Moment hierarchy for the spin-1 Heisenberg model on a six-coordinated hexagonal net, J = (−1, 1)

Spins 1 sit on an infinite six-coordinated hexagonal net. Its 3D cell has three sites (A1 to A3), and A2(1,3,0) is A2 shifted by (1,3,0) cells. Each cell's nine bonds form two symmetry classes:
class 1, J₁ = −1: A1–A2, A1–A2(1,3,0), A1–A3(0,0,1), A1–A3(−2,1,1), A2–A3, A2–A3(−3,−2,0) (making separate nets)
class 2, J₂ = 1: A1–A1(1,1,0), A2–A2(1,0,0), A3–A3(0,1,0) (making chains)
H = Σ J Sᵢ·Sⱼ counts each bond once, with ħ = 1. Bound the ground-state energy per site, e.

Bounds and proved ranges are rounded outwards (lower ends down, upper ends up), and a tiny safety margin can shift even round values. Gaps and percentages come from the printed numbers.

Let c₁, c₂ be the means of ⟨S·S⟩ over each class. Then e = −2c₁ + c₂. Adding angular momenta shows −c₁ ≥ −1 on a bond and 2c₂ ≥ −3 on a two-arm star (A1, A1(1,1,0), A1(−1,−1,0)). Multiplying by 2 and 0.5 and summing gives e ≥ −3.5000.

Any state bounds e from above. These repeat a unit along the given cell vectors, perhaps with commuting or disjoint gates on top, so that interval arithmetic can evaluate them on the infinite lattice.
optimized unit | repeated by | e ≤
21 unentangled spins | (3,2,0) (1,3,0) (0,0,1) | −2.2876
21 spins with 63 commuting gates exp(−iθSᶻSᶻ), one a bond, in local axes | (3,2,0) (1,3,0) (0,0,1) | −2.3489
three 7-site clusters | (3,2,0) (1,3,0) (0,0,1) | −2.3400
three 7-site clusters joined by three 3-site gates | (3,2,0) (1,3,0) (0,0,1) | −2.3509

The matrix ⟨P†Q⟩ over any list of operators is positive semidefinite in every state. A ground state averaged over symmetries keeps its energy, so entries can be equated under translations and 6 point operations, and many vanish or coincide by spin symmetries and time reversal. Optimizing over the remaining entries, or moments, is a semidefinite program, whose dual certificate is verified in interval arithmetic. The list is centred on A1, with 1 included, and reach is the sum of an operator's sites' distances from the centre, in bonds. For example, with A1, A2, A1(1,1,0) as sites 0 to 2, the matrix's real part, summed over components, includes
P \ Q | S₀ | S₁ | S₂ | iS₀×S₁ | iS₀×S₂
S₀ | 2 | c₁ | c₂ | −c₁ | −c₂
S₁ | c₁ | 2 | ⟨S₁·S₂⟩ | c₁ | 0
S₂ | c₂ | ⟨S₁·S₂⟩ | 2 | 0 | c₂
iS₀×S₁ | −c₁ | c₁ | 0 | 4 − c₁ − ⟨(S₀·S₁)²⟩ | 2⟨S₁·S₂⟩ − Re⟨(S₀·S₁)(S₀·S₂)⟩
iS₀×S₂ | −c₂ | 0 | c₂ | 2⟨S₁·S₂⟩ − Re⟨(S₀·S₁)(S₀·S₂)⟩ | 4 − c₂ − ⟨(S₀·S₂)²⟩

rung | operators added (how many) | moments | e ≥ | relative gap to −2.3509 | uncertified c₁, c₂ | seconds
1 | Sᵢ to reach 1 (7) | 11 | −6.0001 | 155% | 2.00, −2.00 | <0.1
2 | Sᵢ to reach 2 (37) | 128 | −4.6942 | 99.7% | 1.83, −1.03 | <0.1
3 | Sᵢ·Sⱼ on bonds to reach 1 (6) | 139 | −4.6942 | 99.7% | 1.83, −1.03 | <0.1
4 | Sᵢ×Sⱼ on bonds to reach 1 (6) | 139 | −2.7437 | 17% | 0.89, −0.97 | <0.1
5 | rank-2 SᵢSⱼ on bonds to reach 1 (6) | 139 | −2.7437 | 17% | 0.89, −0.97 | <0.1
6 | products of spins two steps apart to reach 2 (135) | 1090 | −2.6415 | 12% | 0.83, −0.98 | 0.7
7 | three-spin products to reach 2 (60) | 1237 | −2.6369 | 12% | 0.83, −0.97 | 1
8 | Sᵢ·Sⱼ on bonds to reach 3 (36); Sᵢ×Sⱼ on bonds to reach 3 (36) | 3365 | −2.6088 | 11% | 0.83, −0.95 | 12
Rank 2 is the symmetric traceless part of the tensor product, and pairs two steps apart get all three products. Three-spin products live on connected triples, as Sᵢ(Sⱼ·Sₖ) and Sᵢ·(Sⱼ×Sₖ). The levels of a bond require −c₁ ≥ −1, but rungs 1, 2 and 3 have −2.00, −1.83 and −1.83. Rung 4 has −0.89.

Starting from rung 7's −2.6369, each group of operators is either dropped or extended by one shell, and the extensions' gains were used to choose rung 8:
operators | e ≥ if dropped | next reach (how many) | moments | e ≥ if extended
Sᵢ | −2.8005 | not run | – | –
Sᵢ·Sⱼ on bonds | −2.6529 | 3 (36) | 1955 | −2.6359
Sᵢ×Sⱼ on bonds | −2.8113 | 3 (36) | 2665 | −2.6092
rank-2 SᵢSⱼ on bonds | −2.6369 | not run | – | –
products of spins two steps apart | −2.7392 | not run | – | –
three-spin products | −2.6415 | not run | – | –
Dropping Sᵢ×Sⱼ on bonds costs most, 0.1744 or 61% of that rung's gap. Of the extensions that were run, that of Sᵢ×Sⱼ on bonds gains most, 0.0277 or 9.7% of that rung's gap.

Rung 8 raises the −3.5000 worked out above to −2.6088, with a separate certificate that isn't printed. So −2.6088 ≤ e ≤ −2.3509, which is 0.0633 to 0.3212 below the unentangled state's −2.2876. Diagonalizing 9 sites with periods (1,2,0) (1,1,−1) (1,−1,0) gives an uncertified −1.6504, which the upper bound rules out for the infinite lattice. Minimizing and maximizing a mean under rung 7 and e ≤ −2.3509 bounds it too.
symmetry-averaged mean | rung 8, uncertified | best trial state | proved range
c₁ | 0.831 | 0.904 | 0.497 to 0.998
c₂ | −0.948 | −0.542 | −1.357 to −0.356
S·S on A1–A2(1,1,0) (2 steps) | −0.317 | not run | −0.881 to 0.161
S·S on A1–A2(−1,0,0) (2 steps) | −0.496 | not run | −0.966 to 0.159
S·S on A1–A1(1,0,0) (3 steps) | −0.190 | not run | −1.322 to 0.981
S·S on A1–A1(0,1,0) (3 steps) | −0.317 | not run | −1.191 to 0.835

At other values of the spin S, rung 7 and a state with commuting gates, its repeating unit and angles chosen afresh for each row, give these bounds, beside the rung's uncertified means, all divided by S²:
S | e/S² ≥ | e/S² ≤ | relative gap | c₁ | c₂ | S·S on A1–A2(1,1,0)
1/2 | −2.9717 | −2.4226 | 23% | 0.77 | −1.44 | −0.38
3/2 | −2.5325 | −2.3275 | 8.8% | 0.86 | −0.81 | −0.29
2 | −2.4830 | −2.3172 | 7.2% | 0.87 | −0.73 | −0.27
5/2 | −2.4543 | −2.3111 | 6.2% | 0.88 | −0.69 | −0.26
3 | −2.4356 | −2.3071 | 5.6% | 0.89 | −0.66 | −0.26